Cutting a C₂₁H₁₃ radical with one pentagon, three hexagons and one heptagon into fragments: lower bounds in the Hubbard model

The molecule is C₂₁H₁₃, with the SMILES [CH]1C=CC2=C1C=Cc1cccc3c1c2cc1ccccc13. Its 21 carbons, numbered in that order, have one π orbital each, and the 25 bonds are 1–2–…–21, 1–5, 4–14, 8–13, 12–21 and 16–21. The Hamiltonian is H = −t Σ hᵢⱼ + U Σ nᵢ↑nᵢ↓, where hᵢⱼ = Σσ (c†ᵢσ cⱼσ + h.c.) hops along a bond. Here t = 1 and U = 4, so energies are in units of t.

We bound E₀, the lowest energy of this finite lattice model with 21 π electrons, using interacting pieces of at most seven atoms.

Bounds are rounded outwards (lower ones down, upper ones up), unless marked “about”. Gaps and percentages come from the printed numbers.

From above, the best determinant found gives −11.179 and a matrix-product state of bond dimension 300 gives E₀ ≤ −13.587, with a hopping energy of −23.3. For a lower bound, put xᵢ = nᵢ − 1 and qᵢ = xᵢ²/2. Since Σxᵢ = 0, the on-site terms equal 4Σqᵢ, and any multiple μΣxᵢ can be subtracted. If H is cut into pieces, E₀ is at least the sum of their lowest eigenvalues, each taken over all electron numbers N and spins S (Anderson's bound).

Start with the stars (an atom and its neighbours). Each term is shared equally among those of the 21 pieces that contain it. Here μ = 0. Like pieces share a row.

piece | how many | N, S | energy ≥
−(1/2)(h₁₂ + h₂₃) + (4/3)(q₁ + q₂ + q₃) | 4 | 3, 1/2 | −0.7932
−(1/2)(h₁₂ + h₁₅) + (4/3)(q₁ + q₂) + q₅ | 8 | 3, 1/2 | −0.8247
−(1/2)(h₁₅ + h₄₅ + h₅₆) + (4/3)(q₁ + q₆) + q₄ + q₅ | 3 | 4, 1 | −1.1152
−(1/2)(h₃₄ + h₄₅ + h₄,₁₄) + (4/3)q₃ + q₄ + q₅ + q₁₄ | 4 | 4, 1 | −1.1430
−(1/2)(h₈,₁₃ + h₁₂,₁₃ + h₁₃,₁₄) + q₈ + q₁₂ + q₁₃ + q₁₄ | 1 | 4, 1 | −1.1701
−(1/2)(h₁₄,₁₅ + h₁₅,₁₆) + q₁₄ + q₁₆ + (4/3)q₁₅ | 1 | 3, 1/2 | −0.8558

So E₀ ≥ −4×0.7932 − 8×0.8247 − 3×1.1152 − 4×1.1430 − 1.1701 − 0.8558 = −19.7139. The pieces' ground states disagree: ⟨h₃₄⟩ is 0.99 in {3, 4, 5, 14} but 1.32 in {2, 3, 4} (the trial state has 1.13), and ⟨q₁₃⟩ is 0.091 in {4, 13, 14, 15} but 0.187 in {8, 12, 13, 14} (the trial state has 0.134). Moving a little of a term to the piece where it contributes the higher energy raises the sum.

The next table tunes the shares, then adds a free-electron piece that spans the whole graph (its minimum is −Σ|one-electron levels|), and then lets overlapping pieces trade terms Sᵢ·Sⱼ, xᵢxⱼ and longer hops that cancel in the sum. Each entry has its own tuned μ.

pieces | how many | atoms in each | equal | tuned | free piece | trades | gap/hopping energy | seconds
bonds | 25 | 2 | −33.32 | −33.24 | −24.45 | −24.45 | 47% | 5.6
stars | 21 | 3–4 | −19.72 | −17.17 | −17.17 | −17.01 | 15% | 8.1
connected triples | 37 | 3 | −21.91 | −20.00 | −19.34 | −19.22 | 24% | 22
pentagons, hexagons and heptagons | 5 | 5–7 | −17.36 | −17.19 | −17.03 | −16.95 | 14% | 52
connected sets of four | 64 | 4 | −21.80 | −16.74 | −16.74 | −15.97 | 10% | 260
bonds with all their neighbours | 25 | 4–6 | −19.28 | −16.29 | −16.29 | −15.32 | 7.4% | 110

For the bonds with all their neighbours, the three steps remove 53%, 0% and 17% of the equal shares' gap. The connected sets of four end above the pentagons, hexagons and heptagons, although the latter have up to seven atoms. Without the free piece, the tuned bonds do worse than simply dropping U, which gives about −29.08.

Here is a whole certificate on the pentagons, hexagons and heptagons, with the shares from the column “free piece” rounded. Here μ = 0. A piece's slack is its mean in the trial state less its bound.

piece | copies | N, S | energy ≥ | slack
−(h₁₂ + h₂₃) − 0.9(h₁₅ + h₃₄) − 0.6h₄₅ + 4(q₁ + q₂ + q₃) + 2.2q₄ + 1.9q₅ − 0.1x₄ | 1 | 5, 1/2 | −2.548 | 0.269
−0.4h₄₅ − 0.7h₄,₁₄ − 0.9(h₅₆ + h₇₈) − h₆₇ − 0.6(h₈,₁₃ + h₁₃,₁₄) + 1.8q₄ + 2.1q₅ + 4(q₆ + q₇) + 2.3q₈ + 1.9q₁₃ + 2.9q₁₄ + 0.1x₄ | 1 | 7, 1/2 | −3.130 | 0.990
−0.9h₈₉ − 0.2h₈,₁₃ − (h₉,₁₀ + h₁₀,₁₁) − 0.8h₁₁,₁₂ − 0.3h₁₂,₁₃ + 1.7q₈ + 4(q₉ + q₁₀ + q₁₁) + 1.5q₁₂ + 0.8q₁₃ | 1 | 6, 0 | −2.710 | 0.355
−0.4(h₁₂,₁₃ + h₁₆,₂₁) − 0.6h₁₂,₂₁ − 0.2h₁₃,₁₄ − 0.7h₁₄,₁₅ − 0.8h₁₅,₁₆ + 2.5q₁₂ + 1.3q₁₃ + 1.1q₁₄ + 4q₁₅ + 1.8(q₁₆ + q₂₁) | 1 | 6, 0 | −1.950 | 0.727
−0.9(h₁₆,₁₇ + h₂₀,₂₁) − 0.4h₁₆,₂₁ − (h₁₇,₁₈ + h₁₈,₁₉ + h₁₉,₂₀) + 2.2(q₁₆ + q₂₁) + 4(q₁₇ + q₁₈ + q₁₉ + q₂₀) | 1 | 6, 0 | −3.296 | 0.388
−0.1(h₁₅ + h₃₄ + h₅₆ + h₇₈ + h₈₉ + h₁₆,₁₇ + h₂₀,₂₁) − 0.3(h₄,₁₄ + h₁₂,₁₃ + h₁₄,₁₅) − 0.2(h₈,₁₃ + h₁₁,₁₂ + h₁₃,₁₄ + h₁₅,₁₆ + h₁₆,₂₁) − 0.4h₁₂,₂₁ | 1 | free | −3.462 | 0.779

So E₀ ≥ −2.548 − 3.130 − 2.710 − 1.950 − 3.296 − 3.462 = −17.096. The slacks add up to 3.508, which is this certificate's gap up to rounding, and 28% of that lies in the piece on {4, 5, 6, 7, 8, 13, 14}. The best entry in the table of all the cuts gives −15.32 ≤ E₀ ≤ −13.587.